Critical couplings of the well e^(−r)/(r(1 + r)) in two dimensions, from Birman–Schwinger traces

In the continuum in two dimensions, H = −∇² − g v(r) (ħ = 1, mass ½), with v(r) = e^(−r)/(r(1 + r)). Bound states with |m| = 1 appear at couplings g₁ < g₂ < …. Bound the first two from the sums Tₙ = Σⱼ gⱼ⁻ⁿ, then repeat for |m| = 2 and for |m| = 3.

Bounds are rounded outwards (lower ones down, upper ones up). Percentages come from the printed numbers.

At zero energy the radial function is r f, with f″ + 3f′/r = −g v f and f(0) = 1. It decays when the Jost function D(g) = f(∞) vanishes. Expanding f = Σ(−g)ⁿfₙ gives f₀ = 1 and fₙ₊₁(r) = ∫₀^r s v(s) [1 − (s/r)²] fₙ(s) ds/2, and these nested integrals were enclosed with piecewise Taylor polynomials in 0.4 s. With D = Σ(−g)ⁿdₙ:

d₁ = ∫ r v dr/2 ≈ 0.2981737
d₂ ≈ 0.03480134, d₃ ≈ 0.002214426, d₄ ≈ 0.00008916449, d₅ ≈ 2.480367×10⁻⁶, d₆ ≈ 5.055024×10⁻⁸

Decimals are shown rounded, and later steps use unrounded values. D is the determinant Π(1 − g/gⱼ) of a positive kernel, so T₁ = d₁, T₂ = d₁T₁ − 2d₂, and so on by Newton's identities:

T₂ ≈ 0.088907544 − 0.069602688 ≈ 0.01930486
T₃ ≈ 0.005756200 − 0.010376845 + 0.006643279 ≈ 0.002022634
T₄ ≈ 0.00060309613 − 0.00067183493 + 0.00066028361 − 0.00035665796 ≈ 0.0002348869
T₅ ≈ 0.00002821122, T₆ ≈ 3.431408×10⁻⁶

Positivity means Tₙ^(−1/n) < g₁ < Tₙ₋₁/Tₙ. By Bonferroni's inequalities, the first zero of D cut off at order n is a lower bound for odd n and an upper one for even n. A validated node count gives 8.15085 < g₁ < 8.15086, and brackets give each printed bound's relative error, from the middle of that interval.

n | Tₙ^(−1/n) | Tₙ₋₁/Tₙ | zero at order n
1 | 3.35 (59%) | none | 3.35 (59%)
2 | 7.19 (12%) | 15.45 (90%) | none
3 | 7.90 (3.1%) | 9.55 (17%) | 5.87 (28%)
4 | 8.077 (0.91%) | 8.62 (5.8%) | none
5 | 8.126 (0.30%) | 8.33 (2.2%) | 7.77 (4.7%)
6 | 8.1424 (0.10%) | 8.222 (0.87%) | 8.227 (0.93%)

Four traces also define a 2×2 Ritz problem, (T₁ − gT₂)(T₃ − gT₄) = (T₂ − gT₃)², or g² − 69.89116g + 519.6517 = 0. Its roots G₁ ≈ 8.4589 and G₂ ≈ 61.432 give g₁ ≤ 8.46, 1.5 times closer than T₃/T₄, and g₂ ≤ 61.5. Taking G₂⁻⁴ ≈ 7.02×10⁻⁸ out of T₄ raises that trace's bound from 8.07765 to g₁ ≥ 8.07825, which removes 0.82% of its error. Taking G₁⁻³ ≈ 0.0016522 out of T₃ gives g₂ ≥ 13.9, which is 27% below the node count's g₂ ≈ 19.096.

For |m| = 2, the kernel is [1 − (s/r)⁴]/4:
d₁ = ∫ r v dr/4 ≈ 0.1490868
d₂ ≈ 0.009833164, d₃ ≈ 0.0003865945, d₄ ≈ 0.00001028720
T₂ ≈ 0.022226886 − 0.019666328 ≈ 0.002560558
T₃ ≈ 0.000381745515 − 0.001465995350 + 0.001159783414 ≈ 0.00007553358
T₄ ≈ 0.0000112610627 − 0.0000251783875 + 0.0000576361483 − 0.0000411487889 ≈ 2.570035×10⁻⁶
Then g² − 216.7580g + 5374.227 = 0, so 24.97 ≤ g₁ ≤ 28.6 and, from T₃, 31.3 ≤ g₂ ≤ 189.

For |m| = 3, the kernel is [1 − (s/r)⁶]/6:
d₁ = ∫ r v dr/6 ≈ 0.09939123
d₂ ≈ 0.004554900, d₃ ≈ 0.0001288936, d₄ ≈ 2.544174×10⁻⁶
T₂ ≈ 0.0098786160 − 0.0091097995 ≈ 0.0007688165
T₃ ≈ 0.00007641362 − 0.00045271707 + 0.00038668068 ≈ 0.00001037723
T₄ ≈ 1.03140537×10⁻⁶ − 3.50188222×10⁻⁶ + 0.00001281088920 − 0.00001017669471 ≈ 1.637176×10⁻⁷
Then g² − 456.1611g + 24217.74 = 0, so 49.7 ≤ g₁ ≤ 61.4 and, from T₄, 57.2 ≤ g₂ ≤ 395.

In these two cases node counts give g₁ ≈ 25.937 and 53.414, and g₂ ≈ 43.265 and 77.103, so g₂/g₁ goes from 2.34 to 1.67 and 1.44. Bargmann's 1/T₁ now falls short of g₁ by 74% and 81%, and T₂^(−1/2) by 24% and 32%. These intervals don't order the second |m| = 1 level and the first |m| = 3 level, which the node count puts at g ≈ 19.096 and 53.414.